Raising a lower bound with T1 and T2 operators, a few at a time: 8 electrons in 6 orbitals of triplet formic anhydride

Triplet formic anhydride (C₂H₂O₃, SMILES O=COC=O, with its heavy atoms numbered from the left). It lies in the yz plane. Bond lengths in Å: C4–O5 1.25. We keep 8 electrons in 6 atom-centred combinations of ROHF/6-31G* orbitals of the triplet, and freeze the other 30. They are 1 = sp(C4→O5), 2 = sp(O5→C4), 3 = sp(O5), 4 = px(C4), 5 = px(O5), 6 = p(O5).

Let a_p and b_p remove an up and a down electron from orbital p, and E_pq = a_p†a_q + b_p†b_q. Then H = Σ h_pq E_pq + ½ Σ (pq|rs) (E_pq E_rs − δ_qr E_ps) is defined by these rounded integrals, with h_pq = h_qp and (pq|rs) = (qp|rs) = (rs|pq). Any others are set to zero. That can drop small repulsion integrals. With that and the rounding, this H is only a model of the active space. Energies are in millihartree.
h11 = −3793, h22 = −5694, h33 = −5233, h44 = −2962, h55 = −5014, h66 = −4867, h12 = −707, h13 = −150, h16 = 17, h23 = −309, h26 = −20, h36 = 7, h45 = −206
(11|11) = 796, (11|22) = 604, (11|33) = 402, (11|44) = 573, (11|55) = 464, (11|66) = 458, (22|22) = 1121, (22|33) = 706, (22|44) = 408, (22|55) = 814, (22|66) = 791, (33|33) = 893, (33|44) = 301, (33|55) = 745, (33|66) = 716, (44|44) = 554, (44|55) = 346, (44|66) = 340, (55|55) = 804, (55|66) = 699, (66|66) = 750
(12|12) = 21, (13|13) = 20, (14|14) = 61, (15|15) = 8, (16|16) = 9, (23|23) = 30, (24|24) = 2, (25|25) = 92, (26|26) = 90, (34|34) = 3, (35|35) = 115, (36|36) = 105, (45|45) = 5, (56|56) = 38
(11|12) = 47, (11|13) = −73, (11|23) = 22, (11|26) = 3, (11|36) = 7, (11|45) = 22, (22|12) = 24, (22|13) = −10, (22|16) = −6, (22|23) = 50, (22|26) = 7, (22|36) = 3, (22|45) = 19, (33|12) = −18, (33|13) = 54, (33|16) = −7, (33|23) = −28, (33|26) = 15, (33|36) = −2, (33|45) = −4, (44|12) = 13, (44|13) = −48, (44|23) = 17, (44|36) = 5, (44|45) = 7, (55|12) = 2, (55|13) = 19, (55|16) = −6, (55|23) = 33, (55|26) = 5, (55|36) = −5, (55|45) = 8, (66|12) = 2, (66|13) = 16, (66|16) = −6, (66|23) = 33, (66|26) = 3, (66|36) = −9, (66|45) = 6
(12|13) = −10, (12|23) = 5, (12|45) = 7, (13|23) = −12, (13|26) = 2, (13|36) = −3, (13|45) = −4, (14|15) = 15, (14|24) = 4, (14|25) = 21, (14|34) = −10, (14|35) = 12, (14|46) = −2, (15|24) = 3, (15|25) = 9, (15|34) = −3, (15|35) = 13, (16|26) = 8, (16|36) = 11, (23|26) = 3, (23|36) = 7, (23|45) = 3, (24|25) = 7, (24|35) = 4, (25|34) = −4, (25|35) = 60, (25|56) = −3, (26|36) = 56, (34|35) = −9, (35|56) = −4, (36|45) = 2

E₀ is the lowest energy of this finite-basis H for 8 electrons with total spin 1. ⟨H⟩ is linear in the moments γ_pq = ⟨E_pq⟩ and Γ(pq|rs) = ⟨E_pq E_rs⟩ − δ_qr γ_ps, the spin-free one- and two-electron reduced density matrices (RDMs). As H is real, we can take the state to be real, with γ_pq = γ_qp and Γ(pq|rs) = Γ(rs|pq) = Γ(qp|sr). Minimizing ⟨H⟩ over all values of the moments that meet a chosen set of necessary conditions is a semidefinite program, and gives a lower bound (the variational 2-RDM method, or bootstrap).

Our operators are the excitations E_pq, the triplet excitations M_pq = √6 b_p†a_q, the singlet pairs S_pq = b_q a_p + b_p a_q, the triplet pairs T_pq = √6 a_q a_p, the hole pairs S† and T†, and c_p = √2 a_p and c†. The square roots only clear fractions. Averaging a state over all directions of its spin leaves γ and Γ unchanged, so we always do so, for trial states too. Then γ and Γ determine the averages of our operators' products, through ⟨a_p†a_q⟩ = γ_pq/2, ⟨a_p†b_r†b_s a_q⟩ = [2Γ(pq|rs) + Γ(ps|rq)]/6 and ⟨a_p†a_r†a_s a_q⟩ = [Γ(pq|rs) − Γ(ps|rq)]/6, and the same with a and b exchanged.

The N-representability conditions that we impose are:
- Sum rules, two for the number of electrons and one for the total spin: Σ γ_pp = 8, Σ_r Γ(pq|rr) = 7γ_pq and Σ Γ(pq|qp) = −20.
- The square O†O has ⟨O†O⟩ ≥ 0 for every real combination O of the operators in a chosen basis, so that their moment matrix ⟨A†B⟩ is positive semidefinite. It has a block for each type of operator, and the constant 1 counts as type E. Complete blocks give the P (S, T), Q (S†, T†) and G (E, M) conditions.

For a cubic operator O, the three-body terms cancel in the anticommutator {O†, O} = O†O + OO†, which we take as its square. So ⟨{O†, O}⟩ ≥ 0 is one more condition on the same moments (Erdahl). Cubic operators in the basis get blocks of their own, with entries ⟨{A†, B}⟩. The blocks Ec and Ma hold the products E_pq c_r (spin 1/2) and M_pq a_r (spin 3/2), and if complete they give the T2 condition. Sc and Ta hold S_pq c_r (spin 1/2) and T_pq a_r (spin 3/2), and give T1. Not all are independent, as S_pq c_r + S_qr c_p + S_rp c_q = 0. As in the T2′ condition, block Ec can also take linear operators L′ and L″, through ⟨(O + L′)†(O + L′) + (O + L″)(O + L″)†⟩ ≥ 0. We still write this as ⟨{O†, O}⟩, counting L′ and L″ among O's terms and marking them, as in c1′ and c1″.

This H is small enough to diagonalize, so we do that first. To make a trial state, we take the main kets of the exact lowest state, and optimize and round their amplitudes. This trial state, which we don't normalize, gives an upper bound. In its kets, pq creates the singlet pair a_p†b_q† + a_q†b_p†, pp creates a_p†b_p†, and a lone p creates a_p†.
ψ = 500|22 33 55 4 6⟩ + 441|12 33 55 4 6⟩ + 297|11 33 55 4 6⟩ − 271|22 33 44 5 6⟩ − 192|12 33 44 5 6⟩ − 97|11 33 44 5 6⟩ − 23|22 33 55 1 4⟩ + 20|33 46 55 1 2⟩ + 16|22 34 55 1 6⟩ + 15|11 33 55 2 4⟩ − 15|13 22 44 5 6⟩ − 14|11 22 55 4 6⟩ + 14|11 23 44 5 6⟩ − 12|11 22 33 4 6⟩ + 9|11 22 33 5 6⟩ + 9|11 24 55 3 6⟩ − 9|22 36 55 1 4⟩ + 9|26 33 44 1 5⟩ + 7|22 33 44 1 5⟩ − 6|11 26 55 3 4⟩ − 6|33 55 66 2 4⟩ − 5|22 35 44 1 6⟩ − 5|25 33 44 1 6⟩ − 5|33 55 66 1 4⟩ − 4|11 33 44 2 5⟩ + 4|14 22 55 3 6⟩ + 3|11 22 44 5 6⟩ + 3|11 35 44 2 6⟩ + 3|22 36 44 1 5⟩ + 3|22 55 66 1 4⟩
Its energy is U ≈ −22989.814, and its correlation energy, counted from the determinant of its most occupied natural orbitals, is 23. The orbitals hold 0.75, 1.26, 2.00, 1.17, 1.83 and 1.00 electrons, each rounded separately. By the gap we mean U minus the lower bound, and by a gain or loss a rise or fall of the lower bound. We also use E₀ to judge our progress and decide when to stop.

We start with every linear and quadratic operator in the basis. The bound is then −22996.45.

At each step we look for single operators or small groups that would rule out the current minimizer, and shortlist them, mainly by cheap estimates that use ψ. We try each candidate by solving again, and keep the one that raises the bound most per operator. Those that we show or work through are picked afterwards: the winner, and a sample that favours large gains and violations. Choices are made before rounding, and ties or very near ties are broken arbitrarily. Gains, losses and computed bounds follow from the rounded gaps, so a very small gain or loss shows as zero. Moments, matrix entries, weights and other diagnostics are each rounded from unrounded values, so they can disagree in the last digits, or show as zero when small. Numbers are computed in floating point unless they are called proved. Proved bounds are rounded outwards, and the windows between them come from the printed numbers, as do percentages. By the minimizer we mean the optimal moments, taken near their analytic centre if they aren't unique.

If a square averages to −v at the minimizer, forcing it up to zero should raise the bound by about kv²/2, where k is its stiffness. A new operator often gains more than that, since it allows other squares too. One extra solve gives the stiffness of every square: 1/k = gᵀ(∇²Φ)⁻¹g, where g is the gradient of that average with respect to the independent moments, and Φ = −μ Σ log det is the interior-point solver's barrier, summed over the blocks and scalar inequalities, at the central path's point with μ = gap/200.

Step 1. The gap is 6.64. We try 12 candidates, and show 6.
add | lowest eigenvector of the enlarged matrix | eigenvalue −v | eigenvector's square in ψ | k | kv²/2 | gain
E41c2, E42c1 | 0.8 E41c2 − 0.7 E42c1 | −0.015 | 0.0062 | 5100 | 0.57 | 0.43
E41c2, E42c1, E43c2 | 0.8 E41c2 − 0.7 E42c1 − 0.05 E43c2 | −0.017 | 0.0050 | 5600 | 0.81 | 0.58
S14c2, S24c1 | 0.8 S14c2 − 0.7 S24c1 | −0.016 | 0.0081 | 4800 | 0.61 | 0.41
S14c2, S24c1, S34c2 | 0.8 S14c2 − 0.7 S24c1 − 0.05 S34c2 | −0.019 | 0.0057 | 5600 | 1.0 | 0.67
S16c2, S26c1, S36c2 | 0.8 S26c1 − 0.6 S16c2 + 0.04 S36c2 | −0.011 | 0.0063 | 2300 | 0.14 | 0.21
S44c1, S44c2, S45c3 | 0.9 S44c1 − 0.5 S44c2 − 0.04 S45c3 | −0.011 | 0.0068 | 1200 | 0.07 | 0.05
We keep S14c2, S24c1 and S34c2.

The dual solution is a certificate: it writes ⟨H⟩ as the bound plus nonnegative terms, such as weighted squares. A term's slack is its value in ψ, so the slacks add up to the gap and show where the bound, or ψ, falls short. In a tight certificate, an operator's square can therefore have a large weight only if the operator nearly annihilates ψ. A certificate's split into squares isn't unique, so squares that we quote in different places can come from different splits.

Step 2. The gap is 5.97. We try 46 candidates, and show 11.
Terms with most slack, taking at most one from each block: the square of S26† + 0.69 S16† − 0.28 S36† + 0.19 S23† + … with weight 81 has 1.0; the square of E61 − 0.87 E62 − 0.58 E36 − 0.94 + … with weight 65 has 0.9.
(a) The minimizer has Γ(26|62) = −0.69 (−0.65 in ψ; coefficient 90 in ⟨H⟩, counting every term with this moment) and γ66 = 1.012 (0.999 in ψ). For A = S26c1 and B = S16c2,
⟨{A†, A}⟩ = 4 − 2γ11 − 2γ22 − 2γ66 + Γ(11|22) + Γ(11|66) + 2Γ(22|66) + 2Γ(26|62) = 0.414
⟨{A†, B}⟩ = −2 + γ11 + γ22 + γ66 − Γ(11|66) + Γ(12|21) − Γ(16|61) − Γ(22|66) − Γ(26|62) = 0.529, ⟨{B†, B}⟩ = 4 − 2γ11 − 2γ22 − 2γ66 + Γ(11|22) + 2Γ(11|66) + 2Γ(16|61) + Γ(22|66) = 0.633
So O = A − 0.8B has ⟨{O†, O}⟩ = −0.027, against 0.014 in ψ.
Adding S16c2 and S26c1 would give the enlarged matrix the lowest eigenvalue −0.017, whose eigenvector's square has stiffness 1800, which suggests a gain of 0.26. They gain 0.31, though neither helps alone.
(b) The minimizer has Γ(14|41) = −0.460 (−0.444 in ψ; coefficient 61 in ⟨H⟩) and γ11 = 0.7491 (0.7456 in ψ). For A = S14c2, B = S24c1, C = S34c1 and D = S34c2,
⟨{A†, A}⟩ = 4 − 2γ11 − 2γ22 − 2γ44 + Γ(11|22) + 2Γ(11|44) + 2Γ(14|41) + Γ(22|44) = 0.4544
⟨{A†, B}⟩ = −2 + γ11 + γ22 + γ44 − Γ(11|44) + Γ(12|21) − Γ(14|41) − Γ(22|44) − Γ(24|42) = 0.52167, ⟨{B†, B}⟩ = 4 − 2γ11 − 2γ22 − 2γ44 + Γ(11|22) + Γ(11|44) + 2Γ(22|44) + 2Γ(24|42) = 0.6075
⟨{A†, C}⟩ = γ23 + Γ(12|31) − Γ(23|44) − Γ(24|43) = 0.0122, ⟨{B†, C}⟩ = −2γ23 + Γ(11|23) + 2Γ(23|44) + 2Γ(24|43) = −0.0591, ⟨{C†, C}⟩ = 4 − 2γ11 − 2γ33 − 2γ44 + Γ(11|33) + Γ(11|44) + 2Γ(33|44) + 2Γ(34|43) = 0.842
⟨{A†, D}⟩ = −2γ13 + Γ(13|22) + 2Γ(13|44) + 2Γ(14|43) = 0.0567, ⟨{B†, D}⟩ = γ13 + Γ(12|23) − Γ(13|44) − Γ(14|43) = −0.0488, ⟨{C†, D}⟩ = −2γ12 + Γ(12|33) + Γ(12|44) = 1.100, ⟨{D†, D}⟩ = 4 − 2γ22 − 2γ33 − 2γ44 + Γ(22|33) + Γ(22|44) + 2Γ(33|44) + 2Γ(34|43) = 1.505
So O = A − 0.85B + 0.23C − 0.23D has ⟨{O†, O}⟩ = −0.0022, against 0.010 in ψ.
Adding S34c1 would give eigenvalue −0.0012 and stiffness 37000, so we expect 0.03. It gains 0.04.
(c) The minimizer has Γ(26|62) = −0.69 (−0.65 in ψ; coefficient 90 in ⟨H⟩). For A = E62c1 and B = E61c2,
⟨{A†, A}⟩ = 2γ66 + Γ(11|22) − Γ(11|66) + 2Γ(26|62) = 0.415
⟨{A†, B}⟩ = −γ66 + Γ(12|21) − Γ(16|61) − Γ(26|62) = 0.528, ⟨{B†, B}⟩ = 2γ66 + Γ(11|22) + 2Γ(16|61) − Γ(22|66) = 0.635
So O = A − 0.8B has ⟨{O†, O}⟩ = −0.023, against 0.019 in ψ.
Adding E61c2 and E62c1 would give eigenvalue −0.014 and stiffness 2400, so we expect 0.24. They gain 0.32, though neither helps alone.
Gains from other candidates: E61c2, E62c1 and E66c1 → 0.44; E61c2, E62c1 and c2′ → 0.46; M11a5, M22a4 and M51a2 → 0.04; M12a5, M21a4 and M51a2 → 0.01; M12a5, M41a2 and M51a2 → 0.01; S16c2, S26c1 and S36c2 → 0.37; S44c2, S45c1 and S55c1 → 0.20; S46c2 → 0.01.
We keep E61c2 and E62c1. To see why E62c1 and E61c2 go together, note that E62c1|12 33 55 4 6⟩ = E61c2|12 33 55 4 6⟩ and E62c1|33 46 55 1 2⟩ = −E61c2|12 33 55 4 6⟩. In ψ, |12 33 55 4 6⟩ and |33 46 55 1 2⟩ have amplitudes 441 and 20, so they cancel in E62c1 − 0.95 E61c2. Its square averages to 0.017 in ψ, against 0.47 for E62c1 alone. The new certificate has E61c2 in the square of E62c1 − 0.82 E61c2, with weight 24, and its cross terms with E61c2 supply 39 of the coefficient 90 of Γ(26|62) in ⟨H⟩.

Step 3. The gap is 5.65. We try 47 candidates, and show 13.
Slack in each block or other part of the certificate, leaving out any that rounds to zero: E 2.5, M 0.6, S 0.2, S† 1.3, T† 0.3, Ec 0.4, Sc 0.4.
(a) The minimizer has Γ(26|62) = −0.686 (−0.655 in ψ; coefficient 90 in ⟨H⟩). For A = E62c1, B = E61c2 and C = c1′,
⟨{A†, A}⟩ = 2γ66 + Γ(11|22) − Γ(11|66) + 2Γ(26|62) = 0.4268
⟨{A†, B}⟩ = −γ66 + Γ(12|21) − Γ(16|61) − Γ(26|62) = 0.5186, ⟨{B†, B}⟩ = 2γ66 + Γ(11|22) + 2Γ(16|61) − Γ(22|66) = 0.630
⟨A†C⟩ = Γ(11|26) = −0.036, ⟨B†C⟩ = Γ(12|61) = 0.038, ⟨C†C⟩ = γ11 = 0.75
So O = A − 0.8B + 0.1C has ⟨{O†, O}⟩ = −0.0055, against 0.017 in ψ.
Adding c1′ would give eigenvalue −0.0036 and stiffness 19000, so we expect 0.12. It gains 0.14.
(b) The minimizer has γ55 = 1.814 (1.827 in ψ) and Γ(22|45) = 0.502 (0.492 in ψ; coefficient 38 in ⟨H⟩). For A = M51a2, B = M41a2 and C = M12a5,
⟨{A†, A}⟩ = 3γ55 + Γ(11|22) − 2Γ(11|55) − Γ(12|21) − Γ(15|51) − 2Γ(22|55) − Γ(25|52) = 0.0083
⟨{A†, B}⟩ = 3γ45 − 2Γ(11|45) − Γ(14|51) − 2Γ(22|45) − Γ(24|52) = −0.0011, ⟨{B†, B}⟩ = 3γ44 + Γ(11|22) − 2Γ(11|44) − Γ(12|21) − Γ(14|41) − 2Γ(22|44) − Γ(24|42) = 0.0093
⟨{A†, C}⟩ = 3Γ(15|15) = −0.1007, ⟨{B†, C}⟩ = 3Γ(14|15) = −0.078, ⟨{C†, C}⟩ = 3γ11 − 2Γ(11|22) − 2Γ(11|55) − Γ(12|21) − Γ(15|51) + Γ(22|55) − Γ(25|52) = 1.95
So O = A + 0.7B + 0.08C has ⟨{O†, O}⟩ = −0.0011, against 0.011 in ψ.
Adding M12a5, M41a2 and M51a2 would give eigenvalue −0.00079 and stiffness 3300, so we expect less than 0.01. They gain 0.00.
Gains from other candidates: E31c3 → 0.12; E32c3 → 0.04; E33c1 → 0.12; E44c2, E45c1 and c1″ → 0.17; E51c2, E52c1 and E53c1 → 0.05; E52c5 → 0.04; E55c1 → 0.12; E63c1 → 0.07; c2′ → 0.14; S16c2, S26c1 and S36c1 → 0.06; S24c6 → 0.06.
We keep c1′.

Step 4. The gap is 5.51. We try 45 candidates, and show 11.
(a) The minimizer has Γ(26|62) = −0.685 (−0.655 in ψ; coefficient 90 in ⟨H⟩). For A = E62c1, B = E61c2, C = c1′ and D = E63c2,
⟨{A†, A}⟩ = 2γ66 + Γ(11|22) − Γ(11|66) + 2Γ(26|62) = 0.4288
⟨{A†, B}⟩ = −γ66 + Γ(12|21) − Γ(16|61) − Γ(26|62) = 0.5169, ⟨{B†, B}⟩ = 2γ66 + Γ(11|22) + 2Γ(16|61) − Γ(22|66) = 0.6301
⟨A†C⟩ = Γ(11|26) = −0.033, ⟨B†C⟩ = Γ(12|61) = 0.033, ⟨C†C⟩ = γ11 = 0.75
⟨{A†, D}⟩ = Γ(12|23) − Γ(16|63) = −0.041, ⟨{B†, D}⟩ = Γ(13|22) + 2Γ(16|63) = 0.040, ⟨C†D⟩ = Γ(12|63) = 0.01, ⟨{D†, D}⟩ = 2γ66 + Γ(22|33) − Γ(22|66) + 2Γ(36|63) = 1.24
So O = A − 0.8B + 0.1C + 0.06D has ⟨{O†, O}⟩ = −0.0035, against 0.014 in ψ.
Adding E63c2 would give eigenvalue −0.0026 and stiffness 20000, so we expect 0.07. It gains 0.10.
(b) The minimizer has γ55 = 1.812 (1.827 in ψ). For A = E51c2 and B = E52c1,
⟨{A†, A}⟩ = 2γ55 + Γ(11|22) + 2Γ(15|51) − Γ(22|55) = 0.543
⟨{A†, B}⟩ = −γ55 + Γ(12|21) − Γ(15|51) − Γ(25|52) = 0.5247, ⟨{B†, B}⟩ = 2γ55 + Γ(11|22) − Γ(11|55) + 2Γ(25|52) = 0.496
So O = A − B has ⟨{O†, O}⟩ = −0.010, against 0.012 in ψ.
Adding E51c2 and E52c1 would give eigenvalue −0.0056 and stiffness 3000, so we expect 0.05. They gain 0.06, though neither helps alone.
Gains from other candidates: E32c3 → 0.02; E62c6 → 0.03; E63c1 → 0.10; c1″ → 0.03; S11c5 → 0.02; S24c6 → 0.05; S34c1 → 0.04; S44c1 and S44c2 → 0.00; S44c5 and S55c4 → 0.12.
We keep E63c2, which takes two electrons from sp(O5→C4) and sp(O5) and puts one into p(O5). The new certificate has E63c2 in the square of E62c1 − 0.82 E61c2 + 0.08 c1′ + 0.04 E63c2, with weight 31, and its cross terms with E63c2 supply 2.8 of the coefficient 10 of Γ(12|23) in ⟨H⟩.

Step 5. The gap is 5.41. We try 51 candidates, and show 7.
Gains from some candidates: E25c2, E51c2 and E52c1 → 0.15; E32c3 → 0.02; E51c2, E52c1 and E53c2 → 0.15; E62c6 → 0.03; S24c6 → 0.05; S44c5 and S55c4 → 0.14; S46c2 → 0.02.
A larger group can help where its members can't. So when progress is slow, we may also add many of a block's operators at once, and repeatedly drop those that the certificate needs least. Of the groups along the way that are small enough for one step (never over 14) and keep over 15% of the gain that the pruning starts with, we take the one that gains most per operator. Blocks that are hardly violated or lack fewer than four operators are left out. A dash means that the operators added gain too little to be worth pruning, or that pruning left no such group. In blocks Ec, Ma and Sc the pruning starts from only 64 of the missing operators.
block | lowest eigenvalue if complete | missing operators | gain from all | group left by pruning | its gain | per operator
Ec | −0.030 | 224 | 4.99 | E11c2, E21c1, E21c2, E22c1, E44c1, E44c2, E51c2, E52c1, E54c1, E55c2, E66c1 | 1.10 | 0.10
Ma | −0.012 | 90 | 0.63 | M12a3, M21a2, M22a3, M22a6, M41a4, M42a4, M42a5, M51a5, M52a4, M61a6, M62a6 | 0.39 | 0.035
Sc | −0.022 | 87 | 2.81 | S11c2, S16c2, S16c3, S22c3, S26c1, S26c3, S44c1, S44c2, S44c5, S45c2, S55c1, S55c2, S55c4, S66c1 | 0.66 | 0.047
We keep E11c2, E21c1, E21c2, E22c1, E44c1, E44c2, E51c2, E52c1, E54c1, E55c2 and E66c1.

Step 6. The gap is 4.31. We try 50 candidates, and show 7.
The off-diagonal moments that lower the minimizer's energy most, relative to ψ, are Γ(26|62) = −0.683 (−0.655 in ψ; coefficient 90 in ⟨H⟩), γ23 = 0.006 (0.002 in ψ; coefficient −618 in ⟨H⟩) and γ45 = 0.376 (0.371 in ψ; coefficient −412 in ⟨H⟩).
Gains from some candidates: E15c2 → 0.06; E41c2, E42c1 and E43c2 → 0.29; E41c2, E42c1 and E53c2 → 0.26; E42c1 → 0.01; E62c6 → 0.10; S24c6 → 0.05; S44c5 and S55c4 → 0.12.
We again add many operators at once and prune them. In blocks Ec, Ma and Sc the pruning starts from only 64 of the missing operators.
block | lowest eigenvalue if complete | missing operators | gain from all | group left by pruning | its gain | per operator
Ec | −0.021 | 213 | 3.89 | E41c2, E42c1, E43c2, E54c2, E55c1 | 0.46 | 0.092
Ma | −0.010 | 90 | 0.27 | – | – | –
Sc | −0.016 | 87 | 1.91 | S16c2, S26c1, S36c1, S36c2, S44c5, S55c4 | 0.29 | 0.048
We keep E62c6, which takes two electrons from sp(O5→C4) and p(O5) and puts one into p(O5).

Step 7. The gap is 4.21. We try 49 candidates, and show 14.
Terms with most slack: the square of E64 − 0.46 E65 − 0.11 E34 − 0.09 E24 + … with weight 64 has 0.5; the square of E62c1 − 0.83 E61c2 − 0.36 E44c1 − 0.27 E11c2 + … with weight 42 has 0.42; the square of M21 − 0.66 M22 + 0.56 M11 − 0.47 M12 + … with weight 113 has 0.32.
(a) The minimizer has Γ(14|41) = −0.456 (−0.444 in ψ; coefficient 61 in ⟨H⟩). For A = E41c2 and B = E42c1,
⟨{A†, A}⟩ = 2γ44 + Γ(11|22) + 2Γ(14|41) − Γ(22|44) = 0.4607
⟨{A†, B}⟩ = −γ44 + Γ(12|21) − Γ(14|41) − Γ(24|42) = 0.5208, ⟨{B†, B}⟩ = 2γ44 + Γ(11|22) − Γ(11|44) + 2Γ(24|42) = 0.5856
So O = A − 0.9B has ⟨{O†, O}⟩ = −0.0024, against 0.0093 in ψ.
Adding E41c2 and E42c1 would give eigenvalue −0.010 and stiffness 2300, so we expect 0.12. They gain 0.11, and separately they gain 0.00 and 0.01.
(b) The minimizer has Γ(14|41) = −0.456 (−0.444 in ψ; coefficient 61 in ⟨H⟩). For A = E41c2, B = E42c1, C = E53c1 and D = E43c2,
⟨{A†, A}⟩ = 2γ44 + Γ(11|22) + 2Γ(14|41) − Γ(22|44) = 0.461
⟨{A†, B}⟩ = −γ44 + Γ(12|21) − Γ(14|41) − Γ(24|42) = 0.5208, ⟨{B†, B}⟩ = 2γ44 + Γ(11|22) − Γ(11|44) + 2Γ(24|42) = 0.586
⟨{A†, C}⟩ = −Γ(24|53) = 0.000, ⟨{B†, C}⟩ = 2Γ(24|53) = 0.000, ⟨{C†, C}⟩ = 2γ55 + Γ(11|33) − Γ(11|55) + 2Γ(35|53) = 0.113
⟨{A†, D}⟩ = Γ(13|22) + 2Γ(14|43) = 0.021, ⟨{B†, D}⟩ = Γ(12|23) − Γ(14|43) = −0.030, ⟨{C†, D}⟩ = −Γ(12|45) = −0.304, ⟨{D†, D}⟩ = 2γ44 + Γ(22|33) − Γ(22|44) + 2Γ(34|43) = 1.01
So O = A − 0.9B − 0.5C − 0.2D has ⟨{O†, O}⟩ = −0.013, against 0.0059 in ψ.
Adding E41c2, E42c1, E43c2 and E53c1 would give eigenvalue −0.015 and stiffness 3000, so we expect 0.34. They gain 0.40.
Gains from other candidates: E14c4 → 0.07; E15c1 → 0.07; E24c4, E31c2 and E32c1 → 0.18; E41c2, E42c1 and E43c2 → 0.30; E41c2, E42c1 and E53c2 → 0.27; E45c3 → 0.07; E51c1 → 0.03; E52c3 → 0.04; S15c2 and S25c1 → 0.04; S15c2, S25c1, S44c5 and S55c4 → 0.22; S16c2, S26c1, S36c1 and S36c2 → 0.19; S44c5 and S55c4 → 0.13.
We keep E41c2, E42c1, E43c2 and E53c1. Note that E53c1|12 33 44 5 6⟩ = E43c2|22 33 55 4 6⟩. These kets have amplitudes −192 and 500 in ψ, so they cancel in E53c1 + 0.38 E43c2. Its square averages to 0.015 in ψ, against 0.10 for E53c1 alone. The new certificate has E43c2 in the square of E41c2 − 0.9 E42c1 − 0.52 E53c1 − 0.25 E43c2 + …, with weight 19, and its cross terms with E43c2 supply 8.5 of the coefficient 10 of Γ(12|23) in ⟨H⟩.

Step 8. The gap is 3.81. We try 30 candidates, and show 8.
add | eigenvector | −v | in ψ | k | kv²/2 | gain
E15c1 | 0.6 E52c1 − 0.6 E51c2 − 0.4 E41c2 − 0.06 E15c1 + … | −0.0041 | 0.0060 | 19000 | 0.16 | 0.13
E15c2 | 0.6 E52c1 − 0.6 E51c2 − 0.4 E41c2 − 0.05 E15c2 + … | −0.0038 | 0.0059 | 21000 | 0.15 | 0.12
E24c4 | 0.5 E44c1 + 0.4 E21c1 − 0.4 E44c2 + 0.09 E24c4 + … | −0.00075 | 0.0024 | 71000 | 0.02 | 0.05
E25c1 | 0.6 E52c1 − 0.6 E51c2 − 0.4 E41c2 + 0.04 E25c1 + … | −0.0020 | 0.0055 | 32000 | 0.06 | 0.06
E42c6 | 0.7 E41c2 − 0.6 E42c1 − 0.3 E53c1 + 0.03 E42c6 + … | −0.00070 | 0.0029 | 56000 | 0.01 | 0.03
E45c1 | 0.6 E44c2 − 0.6 E45c1 − 0.3 E55c2 − 0.3 E21c1 + … | −0.0034 | 0.0034 | 10000 | 0.06 | 0.07
E54c2, E55c1 | 0.6 E54c2 − 0.4 E55c1 + 0.4 E44c1 − 0.3 c1′ + … | −0.0088 | 0.0029 | 5000 | 0.19 | 0.20
S24c6 | 0.7 S14c2 − 0.7 S24c1 − 0.05 S34c2 + 0.03 S24c6 | −0.00088 | 0.0044 | 40000 | 0.02 | 0.02
We keep E15c1, which takes two electrons from sp(C4→O5) and px(O5) and puts one into sp(C4→O5).

Step 9. The gap is 3.68. We try 45 candidates, and show 4.
Slack by part: E 1.08, M 0.33, S 0.12, S† 0.85, T† 0.15, Ec 1.06, Sc 0.09.
Gains from some candidates: E11c5 → 0.08; E25c1 → 0.04; E45c3 → 0.07; E54c2 and E55c1 → 0.13.
We again add many operators at once and prune them. In blocks Ec, Ma and Sc the pruning starts from only 64 of the missing operators.
block | lowest eigenvalue if complete | missing operators | gain from all | group left by pruning | its gain | per operator
Ec | −0.016 | 207 | 3.26 | E12c2, E32c1, E45c2, E54c2, E55c1 | 0.25 | 0.050
Ma | −0.010 | 90 | 0.26 | M11a2, M12a3, M21a3, M21a6, M22a6, M32a3, M41a5, M42a4, M42a5, M51a4, M52a4, M62a6 | 0.10 | 0.008
Sc | −0.019 | 87 | 1.39 | – | – | –
We keep E11c5, which takes two electrons from sp(C4→O5) and px(O5) and puts one into sp(C4→O5).

Step 10. The gap is 3.60. We try 40 candidates, and show 8.
add | eigenvector | −v | in ψ | k | kv²/2 | gain
E12c1, E55c1 | 0.6 E21c1 − 0.4 E54c1 − 0.4 E55c1 − 0.3 E44c2 + … | −0.0030 | 0.0032 | 8100 | 0.04 | 0.07
E14c1 | 0.6 E52c1 − 0.6 E51c2 − 0.4 E41c2 − 0.04 E14c1 + … | −0.0015 | 0.0057 | 48000 | 0.05 | 0.06
E14c4 | 0.5 E44c1 − 0.4 E44c2 − 0.4 E54c1 − 0.06 E14c4 + … | −0.00079 | 0.0025 | 92000 | 0.03 | 0.06
E41c1 | 0.7 E52c1 − 0.7 E51c2 − 0.1 E41c2 − 0.06 E41c1 + … | −0.0014 | 0.0044 | 56000 | 0.05 | 0.05
E45c3 | 0.5 E44c1 − 0.4 E44c2 − 0.3 E54c1 − 0.02 E45c3 + … | −0.00060 | 0.0021 | 240000 | 0.04 | 0.06
E54c2, E55c1 | 0.6 E54c2 + 0.5 E44c1 − 0.4 E55c1 − 0.3 c1′ + … | −0.0066 | 0.0029 | 4600 | 0.10 | 0.10
c3″ | 0.4 c3″ − 0.4 E44c1 + 0.3 E44c2 + 0.3 E54c1 + … | −0.0012 | 0.0025 | 60000 | 0.04 | 0.07
S44c2, S45c1, S55c1 | 0.8 S45c1 − 0.6 S44c2 − 0.1 S55c1 | −0.0066 | 0.0054 | 4300 | 0.09 | 0.06
We keep c3″.

Step 11. The gap is 3.53. We try 45 candidates, and show 9.
add | eigenvector | −v | in ψ | k | kv²/2 | gain
E14c1 | 0.6 E52c1 − 0.6 E51c2 − 0.4 E41c2 − 0.04 E14c1 + … | −0.0016 | 0.0058 | 47000 | 0.06 | 0.06
E14c1, E42c2 | 0.6 E52c1 − 0.6 E51c2 − 0.4 E41c2 + 0.3 E42c1 + … | −0.0025 | 0.0057 | 38000 | 0.12 | 0.10
E24c2 | 0.6 E52c1 − 0.6 E51c2 − 0.4 E41c2 + 0.03 E24c2 + … | −0.0014 | 0.0057 | 59000 | 0.06 | 0.05
E41c1 | 0.7 E52c1 − 0.7 E51c2 − 0.1 E41c2 − 0.06 E41c1 + … | −0.0014 | 0.0043 | 57000 | 0.06 | 0.05
E46c2 | 0.6 E41c2 − 0.5 E42c1 − 0.4 E52c1 − 0.1 E46c2 + … | −0.0011 | 0.0056 | 23000 | 0.01 | 0.03
E51c3 | 0.5 E41c2 − 0.5 E52c1 − 0.5 E42c1 + 0.07 E51c3 + … | −0.00043 | 0.0051 | 92000 | 0.01 | 0.02
E54c2, E55c1 | 0.6 E54c2 + 0.4 E44c1 − 0.4 E55c1 + 0.3 E22c1 + … | −0.0071 | 0.0029 | 4500 | 0.11 | 0.11
S16c2, S26c1 | 0.8 S26c1 − 0.6 S16c2 | −0.0065 | 0.0064 | 1700 | 0.04 | 0.02
S44c2, S45c1, S55c1 | 0.8 S45c1 − 0.6 S44c2 − 0.1 S55c1 | −0.0077 | 0.0055 | 4400 | 0.13 | 0.08
We keep E14c1, which takes two electrons from sp(C4→O5) and px(C4) and puts one into sp(C4→O5).

Step 12. The gap is 3.47. We try 48 candidates, and show 7.
add | eigenvector | −v | in ψ | k | kv²/2 | gain
E41c1 | 0.7 E52c1 − 0.7 E51c2 − 0.1 E41c2 − 0.06 E41c1 + … | −0.0014 | 0.0044 | 63000 | 0.06 | 0.06
E41c5 | 0.5 E44c1 − 0.4 E44c2 − 0.3 E54c1 + 0.022 E41c5 + … | −0.00030 | 0.0022 | 290000 | 0.01 | 0.04
E42c2 | 0.7 E52c1 − 0.6 E51c2 − 0.3 E41c2 − 0.05 E42c2 + … | −0.00089 | 0.0051 | 77000 | 0.03 | 0.04
E42c6 | 0.7 E41c2 − 0.6 E42c1 − 0.4 E53c1 + 0.03 E42c6 + … | −0.00075 | 0.0032 | 110000 | 0.03 | 0.05
E45c1 | 0.6 E44c2 − 0.5 E45c1 − 0.3 E62c1 + 0.2 E61c2 + … | −0.0014 | 0.0033 | 7600 | 0.01 | 0.01
S16c2, S26c1 | 0.8 S26c1 − 0.6 S16c2 | −0.0075 | 0.0064 | 1600 | 0.05 | 0.03
S44c2, S45c1, S55c1 | 0.8 S45c1 − 0.6 S44c2 − 0.1 S55c1 | −0.0072 | 0.0054 | 4400 | 0.11 | 0.07
We keep E41c1, which takes two electrons from sp(C4→O5) and puts one into px(C4).

In tables, O combines the new operators, and perhaps some already in the basis, so that its square has a negative average at the minimizer.

Steps 13 to 26, showing only what we keep:
step | gap | add | O | ⟨{O†, O}⟩ | in ψ | gain
13 | 3.41 | E45c3 | (no short one found with round coefficients and a sizeable violation) | – | – | 0.05
14 | 3.36 | E54c2, E55c1 | E54c2 + 0.85 E44c1 − 0.54 E55c1 − 0.4 E44c2 + 0.15 E11c2 + 0.13 E21c1 | −0.0044 | 0.0069 | 0.13
15 | 3.23 | E13c1 | (no short one found with round coefficients and a sizeable violation) | – | – | 0.07
16 | 3.16 | E61c6 | (no short one found with round coefficients and a sizeable violation) | – | – | 0.08
17 | 3.08 | c2″ | (no short one found with round coefficients and a sizeable violation) | – | – | 0.12
18 | 2.962 | E41c4 | (no short one found with round coefficients and a sizeable violation) | – | – | 0.102
19 | 2.860 | E22c2 | (no short one found with round coefficients and a sizeable violation) | – | – | 0.055
20 | 2.805 | E45c1 | (no short one found with round coefficients and a sizeable violation) | – | – | 0.062
21 | 2.743 | E63c1 | E62c1 − 0.9 E61c2 − 0.37 E63c1 + 0.33 E63c2 + 0.06 E66c1 − 0.04 E62c6 | −0.0035 | 0.0074 | 0.077
22 | 2.666 | E41c5 | (no short one found with round coefficients and a sizeable violation) | – | – | 0.059
23 | 2.607 | E33c2, c6′ | (no short one found with round coefficients and a sizeable violation) | – | – | 0.117
24 | 2.490 | E44c6 | (no short one found with round coefficients and a sizeable violation) | – | – | 0.075
25 | 2.415 | E42c6, E46c1, E46c2, E56c1, E56c2 | E46c1 − 0.8 E46c2 + 0.6 E56c2 − 0.23 E56c1 − 0.1 E42c6 | −0.012 | 0.013 | 0.287
26 | 2.128 | E41c6 | E46c1 + 0.6 E56c2 − 0.55 E46c2 − 0.2 E56c1 − 0.06 E41c6 − 0.06 E42c6 | −0.0011 | 0.0075 | 0.094

At steps 1, 3 and 21 we also tried adding many operators at once and pruning them, but got no better small group. With 48 operators added, the bound is −22991.848 and the gap is 2.034. We stop here to keep the program small.

To judge what completing one block would gain, we can add up kv²/2 over the negative eigenvectors that it would have at the last minimizer:
block | lowest eigenvalue | Σ kv²/2 | gain
Ec | −0.0089 | 1.1 | 1.613
Ma | −0.00078 | 0.004 | 0.004
Sc | −0.010 | 0.23 | 0.460
Ta | 0.0080 | 0 | 0.000
Completing every cubic block would leave a gap of 0.420.

To see which of the first 18 choices still matter, we take each out of the final basis in turn:
operators | gain when added | loss if removed now
S14c2, S24c1, S34c2 | 0.67 | 0.005
E61c2, E62c1 | 0.32 | 1.79
c1′ | 0.14 | 0.678
E63c2 | 0.10 | 0.143
E11c2, E21c1, E21c2, E22c1, E44c1, E44c2, E51c2, E52c1, E54c1, E55c2, E66c1 | 1.10 | 2.55
E62c6 | 0.10 | 0.137
E41c2, E42c1, E43c2, E53c1 | 0.40 | 0.534
E15c1 | 0.13 | 0.005
E11c5 | 0.08 | 0.003
c3″ | 0.07 | 0.331
E14c1 | 0.06 | 0.005
E41c1 | 0.06 | 0.029
E45c3 | 0.05 | 0.304
E54c2, E55c1 | 0.13 | 0.200
E13c1 | 0.07 | 0.179
E61c6 | 0.08 | 0.440
c2″ | 0.12 | 0.244
E41c4 | 0.102 | 0.261

The sum-of-squares certificate for the conditions that we chose, rounded to rational numbers and verified in exact arithmetic, proves E₀ ≥ −22991.849. These are some of its main squares:
weight | operator | slack
229 | c1′ − 0.6 c3″ − 0.36 c2″ − 0.29 E22c1 + … | 0.36
96 | c2″ + 0.61 c3″ + 0.61 E44c1 + 0.39 E54c2 + … | 0.15
45 | E62c1 − 0.87 E61c2 + 0.14 E63c2 − 0.12 E63c1 + … | 0.26
33 | E46c1 + 0.63 E56c2 − 0.55 E46c2 − 0.17 E56c1 + … | 0.19
26 | E41c2 − 0.92 E42c1 − 0.48 E53c1 + 0.39 E52c1 + … | 0.11
1.4 | E54c2 + 0.9 E44c1 − 0.67 c3″ − 0.53 E55c1 + … | 0.01
Note that (E46c1)†|22 33 44 5 6⟩ = (E56c2)†|12 33 55 4 6⟩. These kets have amplitudes −271 and 441 in ψ, so they cancel in the adjoint of E46c1 + 0.61 E56c2. Its square averages to 0.0055 in ψ, against 0.25 for E46c1 alone.
Note that E41c2|12 33 55 4 6⟩ = E42c1|12 33 55 4 6⟩ and E41c2|33 46 55 1 2⟩ = −E42c1|12 33 55 4 6⟩. In ψ, |12 33 55 4 6⟩ and |33 46 55 1 2⟩ have amplitudes 441 and 20, so they cancel in E41c2 − 0.95 E42c1. Its square averages to 0.010 in ψ, against 0.48 for E41c2 alone.
Note that (E44c1)†|22 33 55 4 6⟩ = 0.5 (E55c1)†|22 33 55 4 6⟩. So this ket of ψ is annihilated by the adjoint of E44c1 − 0.5 E55c1. Its square averages to 0.78 in ψ, against 3.0 for E44c1 alone.

With the trial state, we have proved −22991.849 ≤ E₀ ≤ −22989.814, a window of 2.035, or 8.8% of ψ's correlation energy. Our earlier diagonalization gave E₀ ≈ −22989.936, so the lower bound is off by 1.913 and the upper by 0.122.